The spinless Salpeter equation for a particle of mass 5 in the log-cosh potential

In the continuum in three dimensions (ħ = c = 1), H = √(p² + 25) + V(r), with V = 20 ln(cosh(r)). Bound the lowest level E for ℓ = 0, 1 and 2. Gaps are relative to the kinetic energy, without the rest mass.

Bounds are rounded outwards (lower ones down, upper ones up). Gaps and other percentages come from the printed numbers.

Two local substitutes for the root give lower bounds. One is Herbst's inequality, which in the sector ℓ is |p| ≥ C/r with C = 2Γ(ℓ/2 + 1)²/Γ(ℓ/2 + ½)². It's applied after √(p² + 25) ≥ s|p| + 5√(1 − s²) for any s in [0, 1]. The other uses that the square root is operator monotone: for any φ(r), 25 + p² ≥ M = 25 + φ′ + (2ℓ + 2)φ/r − φ², so H ≥ V + √M if M ≥ 0. From above, the root lies below each tangent (25 + p² + μ²)/(2μ), which gives a Schrödinger operator, and Ritz's method can take it exactly in momentum space. All bounds are proved in interval arithmetic. Brackets show the gap to the best bound on the other side.

For ℓ = 0, where the kinetic energy is about 1.42 (uncertified):
- With C = 2/π and s = 0.46, V + 0.46C/r ≥ 1.789, with its minimum at r ≈ 0.25, and the mass adds about 4.440, so E ≥ 6.22 (103%).
- φ = 11.6r/(1 + r²) gives M = 25 + 34.8/(1 + r²) − 157.76r²/(1 + r²)² and E ≥ 7.57 (7.7%), tightest at r ≈ 0.37.
- φ = 19r/(1 + r²) − 3.96r/√(0.25 + r²) gives M = 25 − 11.88/√(0.25 + r²) − 15.6816r²/(0.25 + r²) + 57/(1 + r²) + 3.96r²/(0.25 + r²)^(3/2) + 150.48r²/((1 + r²)√(0.25 + r²)) − 399r²/(1 + r²)² and E ≥ 7.628 (3.6%), tightest at r ≈ 0.42.
- The best φ solves a Klein–Gordon problem: a validated node count shows 25 + p² ≥ max(7.655 − V, 0)², so E ≥ 7.655 (1.7%).
- The nonrelativistic tangent μ = 5 adds 5 to the level of p²/10 + V, at most 2.9403, so E ≤ 7.941 (20%).
- The tangent μ = 6.4 adds about 5.1531 to the level of p²/12.8 + V, at most 2.6048, so E ≤ 7.758 (7.3%).
- The radial function e^(−4.6r) has ⟨V⟩ ≈ 1.3455 and ⟨p²⟩ = 21.16, so Jensen's inequality would put its kinetic term below 6.7942. Its momentum density, ∝ p²/(p² + 21.16)⁴, gives about 6.5621, so E ≤ 7.908 (18%).
- Polynomials of 4, 6 and 8 terms times e^(−10r) give E ≤ 7.68270, 7.67969 and 7.67958 (3.3 s).
So 7.655 ≤ E ≤ 7.67958, a gap of 1.7%. The last Ritz step gained 0.45% of that.

For ℓ = 1, where the kinetic energy is about 2.31 (uncertified):
- With C = π/2 and s = 0.65, V + 0.65C/r ≥ 4.097, with its minimum at r ≈ 0.38, and the mass adds about 3.800, so E ≥ 7.89 (61%).
- φ = 5r/√(0.04 + r²) gives M = 25 + 25/√(0.04 + r²) − 25r²/(0.04 + r²) − 5r²/(0.04 + r²)^(3/2) and E ≥ 8.75 (24%), tightest at r ≈ 0.42.
- φ = 4r/√(0.04 + r²) + 2.5r e^(−0.5r) gives M = 25 + 20/√(0.04 + r²) + 12.5e^(−0.5r) − 1.25r e^(−0.5r) − 16r²/(0.04 + r²) − 20r²e^(−0.5r)/√(0.04 + r²) − 4r²/(0.04 + r²)^(3/2) − 6.25r²e^(−r) and E ≥ 8.83 (20%), tightest at r ≈ 0.41.
- The best φ gives E ≥ 9.275 (1.2%).
- The nonrelativistic tangent μ = 5 adds 5 to the level of p²/10 + V, at most 4.8620, so E ≤ 9.862 (25%).
- The tangent μ = 7.3 adds about 5.3623 to the level of p²/14.6 + V, at most 4.0427, so E ≤ 9.405 (5.6%).
- The radial function r e^(−5.8r) has ⟨V⟩ ≈ 2.0965 and ⟨p²⟩ = 33.64, so Jensen's inequality would put its kinetic term below 7.6577. Its momentum density, ∝ p⁴/(p² + 33.64)⁶, gives about 7.4173, so E ≤ 9.514 (10%).
- Polynomials of 4, 6 and 8 terms times r e^(−12r) give E ≤ 9.30280, 9.30216 and 9.30211 (3.4 s).
So 9.275 ≤ E ≤ 9.30211, a gap of 1.2%. The last Ritz step gained 0.18% of that.

For ℓ = 2, where the kinetic energy is about 3.17 (uncertified):
- With C = 8/π and s = 0.75, V + 0.75C/r ≥ 6.195, with its minimum at r ≈ 0.47, and the mass adds about 3.307, so E ≥ 9.50 (42%).
- φ = 15r/(1 + r²) gives M = 25 + 105/(1 + r²) − 255r²/(1 + r²)² and E ≥ 10.63 (6.0%), tightest at r ≈ 0.56.
- φ = 16.9r/(1 + r²) − r/(0.25 + r²) gives M = 25 − 7/(0.25 + r²) + 118.3/(1 + r²) + r²/(0.25 + r²)² + 33.8r²/((1 + r²)(0.25 + r²)) − 319.41r²/(1 + r²)² and E ≥ 10.71 (3.5%), tightest at r ≈ 0.51.
- The best φ gives E ≥ 10.797 (0.78%).
- The nonrelativistic tangent μ = 5 adds 5 to the level of p²/10 + V, at most 6.7540, so E ≤ 11.754 (30%).
- The tangent μ = 8.2 adds about 5.6244 to the level of p²/16.4 + V, at most 5.3140, so E ≤ 10.939 (4.5%).
- The radial function r² e^(−6.9r) has ⟨V⟩ ≈ 2.7427 and ⟨p²⟩ = 47.61, so Jensen's inequality would put its kinetic term below 8.5212. Its momentum density, ∝ p⁶/(p² + 47.61)⁸, gives about 8.2715, so E ≤ 11.015 (6.9%).
- Polynomials of 4, 6 and 8 terms times r² e^(−15r) give E ≤ 10.86540, 10.82180 and 10.82178 (3.6 s).
So 10.797 ≤ E ≤ 10.82178, a gap of 0.78%. The last Ritz step gained under 0.1% of that.

The step from ℓ = 0 to ℓ = 1 is therefore between 1.595 and 1.648.